Bottom of the lowest band, from local energies, in a tetragonal lattice with space group P422

A particle in the infinite continuum has H = −∇² + V, where

V = 0.8 C₁ − 0.6 C₂ − 0.6 C₃
C₁ = cos x + cos y
C₂ = cos z
C₃ = sin 2x sin y sin z − sin x sin 2y sin z

The coordinates are the phases bᵢ·r of the cell's reciprocal basis, so ∇² = ∂x² + ∂y² + 1.5∂z², with energies in units of ħ²b₁²/2m. Reciprocal vectors G = (h, j, l) have integer entries, and |G|² = h² + j² + 1.5l². Bound the least energy E₀, which is measured from V's mean.

Bounds are rounded outwards (lower ones down, upper ones up). Percentages come from the printed numbers.

Term by term V ≥ −(0.8×2 + 0.6×1 + 0.6×2) = −3.4, and subdividing the cell proves V ≥ v = −2.21. To improve on E₀ ≥ −2.21, write H = (∇ + ∇S)†·(∇ + ∇S) + ε, with S real and periodic. Here ε = V + ∇²S − |∇S|² is the local energy of exp(−S). The first term is nonnegative and annihilates exp(−S), so min ε ≤ E₀ ≤ max ε (Barta).

Build S from C₁, C₂ and C₃. Each symmetrized wave C below has −∇²C = tC, so its coefficient in ∇Cᵢ·∇Cⱼ is that in CᵢCⱼ times (tᵢ + tⱼ − t)/2.

wave | t | size at most
C₁ | 1 | 2
C₂ | 1.5 | 1
C₃ | 6.5 | 2
C₄ = cos x cos y | 2 | 1
C₅ = cos x cos z + cos y cos z | 2.5 | 2
C₆ = cos 2x + cos 2y | 4 | 2
C₇ = cos 2z | 6 | 1
C₈ = cos x cos y cos 2z | 8 | 1
C₉ = cos 3x cos y + cos x cos 3y | 10 | 2
C₁₀ = cos 2x cos 2z + cos 2y cos 2z | 10 | 2
C₁₁ = sin 2x sin y sin 2z − sin x sin 2y sin 2z | 11 | 2
C₁₂ = sin 3x sin y sin z − sin x sin 3y sin z | 11.5 | 2
C₁₃ = cos 4x + cos 4y | 16 | 2
C₁₄ = cos 3x cos y cos 2z + cos x cos 3y cos 2z | 16 | 2
C₁₅ = cos 3x cos 3y | 18 | 1
C₁₆ = cos 4x cos 2y + cos 2x cos 4y | 20 | 2
C₁₇ = cos 4x cos 2z + cos 4y cos 2z | 22 | 2
C₁₈ = cos 3x cos 3y cos 2z | 24 | 1
C₁₉ = cos 4x cos 2y cos 2z + cos 2x cos 4y cos 2z | 26 | 2

C₁² = 1 + 2 C₄ + (1/2) C₆, so |∇C₁|² = 1 − (1/2) C₆
C₁C₂ = C₅, so ∇C₁·∇C₂ = 0
C₁C₃ = (1/2) C₁₂, so ∇C₁·∇C₃ = −C₁₂
C₂² = 1/2 + (1/2) C₇, so |∇C₂|² = 3/4 − (3/4) C₇
C₂C₃ = (1/2) C₁₁, so ∇C₂·∇C₃ = −(3/4) C₁₁
C₃² = 1/4 − (1/4) C₄ − (1/8) C₆ − (1/4) C₇ + (1/4) C₈ + (1/4) C₉ + (1/8) C₁₀ − (1/8) C₁₃ − (1/4) C₁₄ − (1/4) C₁₅ + (1/8) C₁₆ + (1/8) C₁₇ + (1/4) C₁₈ − (1/8) C₁₉, so |∇C₃|² = 13/8 − (11/8) C₄ − (9/16) C₆ − (7/8) C₇ + (5/8) C₈ + (3/8) C₉ + (3/16) C₁₀ + (3/16) C₁₃ + (3/8) C₁₄ + (5/8) C₁₅ − (7/16) C₁₆ − (9/16) C₁₇ − (11/8) C₁₈ + (13/16) C₁₉

For S = s₁C₁ + s₂C₂ + s₃C₃, ε has mean −s₁² − 0.75 s₂² − 1.625 s₃², and its terms include C₁ times 0.8 − s₁, C₂ times −0.6 − 1.5 s₂ and C₃ times −0.6 − 6.5 s₃.

The coefficients 0.8, −0.4 and −6/65 would make ∇²S cancel V. Tuned for a term-by-term estimate, S = 0.41 C₁ − 0.4 C₂ − 0.092 C₃ gives
ε = −0.301854 + 0.39 C₁ − 0.002 C₃ + 0.011638 C₄ + 0.088811 C₆ + 0.127406 C₇ − 0.00529 C₈ − 0.003174 C₉ − 0.001587 C₁₀ + 0.0552 C₁₁ − 0.07544 C₁₂ − 0.001587 C₁₃ − 0.003174 C₁₄ − 0.00529 C₁₅ + 0.003703 C₁₆ + 0.004761 C₁₇ + 0.011638 C₁₈ − 0.006877 C₁₉.
The waves add up to at most 1.4339 in size, so E₀ ≥ −1.736.

Tuned for the true minimum, S = 0.49 C₁ − 0.31 C₂ − 0.064 C₃ gives
ε = −0.318831 + 0.31 C₁ − 0.135 C₂ − 0.184 C₃ + 0.005632 C₄ + 0.122354 C₆ + 0.075659 C₇ − 0.00256 C₈ − 0.001536 C₉ − 0.000768 C₁₀ + 0.02976 C₁₁ − 0.06272 C₁₂ − 0.000768 C₁₃ − 0.001536 C₁₄ − 0.00256 C₁₅ + 0.001792 C₁₆ + 0.002304 C₁₇ + 0.005632 C₁₈ − 0.003328 C₁₉.
Subdivision proves −0.863 ≤ ε ≤ 0.76 everywhere.

Since min ε is concave in S, it can be maximized numerically, and then proved by subdivision. The listed waves join S in order of their terms' sizes in the last ε above. The shortfall is measured from the upper end of −0.64233 ≤ E₀ ≤ −0.64232, which Ritz's method and a Schur complement give in 491 fully symmetric functions (the ground state is positive, so it has that symmetry).

waves in S | rounded coefficients of C₁, C₂, C₃ | E₀ ≥ | relative shortfall | time
C₁, C₂ and C₃ | 0.49, −0.31, −0.064 | −0.863 | 34% | 0.2 s
+ C₆, C₁₂ | 0.62, −0.30, −0.078 | −0.762 | 19% | 0.2 s
+ C₇, C₁₁, C₁₉ | 0.63, −0.37, −0.082 | −0.708 | 10% | 2.2 s
+ C₄, C₉, C₁₆, C₁₇, C₁₈ | 0.63, −0.37, −0.085 | −0.699 | 8.8% | 0.8 s
+ C₅, C₈, C₁₀, C₁₃, C₁₄, C₁₅ | 0.64, −0.36, −0.084 | −0.688 | 7.1% | 0.8 s
+ 19 more from the previous row's ε | 0.70, −0.37, −0.088 | −0.6504 | 1.3% | 1.8 s

Second-order perturbation theory gives −0.8²×1/1 − 0.6²×(1/2)/1.5 − 0.6²×(1/4)/6.5 ≈ −0.7738, which is provably too low, by about 20% of |E₀|.

Scale V by λ, and compare the first row's bound and relative shortfall with those of the Schur complement on the 12 functions of least t, which lowers λV among the rest to a floor proved afresh for each λ. Barta's bounds use the unrounded coefficients.

λ | E₀ at most | floor of λV | rounded coefficients in S | Barta | Schur
0.25 | −0.04760214 | −0.551 | 0.18, −0.096, −0.021 | −0.0881 (85%) | −0.04760256 (0.00088%)
1 | −0.64232 | −2.21 | 0.49, −0.31, −0.064 | −0.863 (34%) | −0.64263 (0.048%)
4 | −5.18 | −8.81 | 1.1, −0.76, −0.16 | −5.57 (7.5%) | −5.32 (2.7%)
16 | −27.69 | −35.3 | 2.4, −1.7, −0.34 | −28.11 (1.5%) | −34.4 (24%)

Barta's bound is the higher only at λ = 16.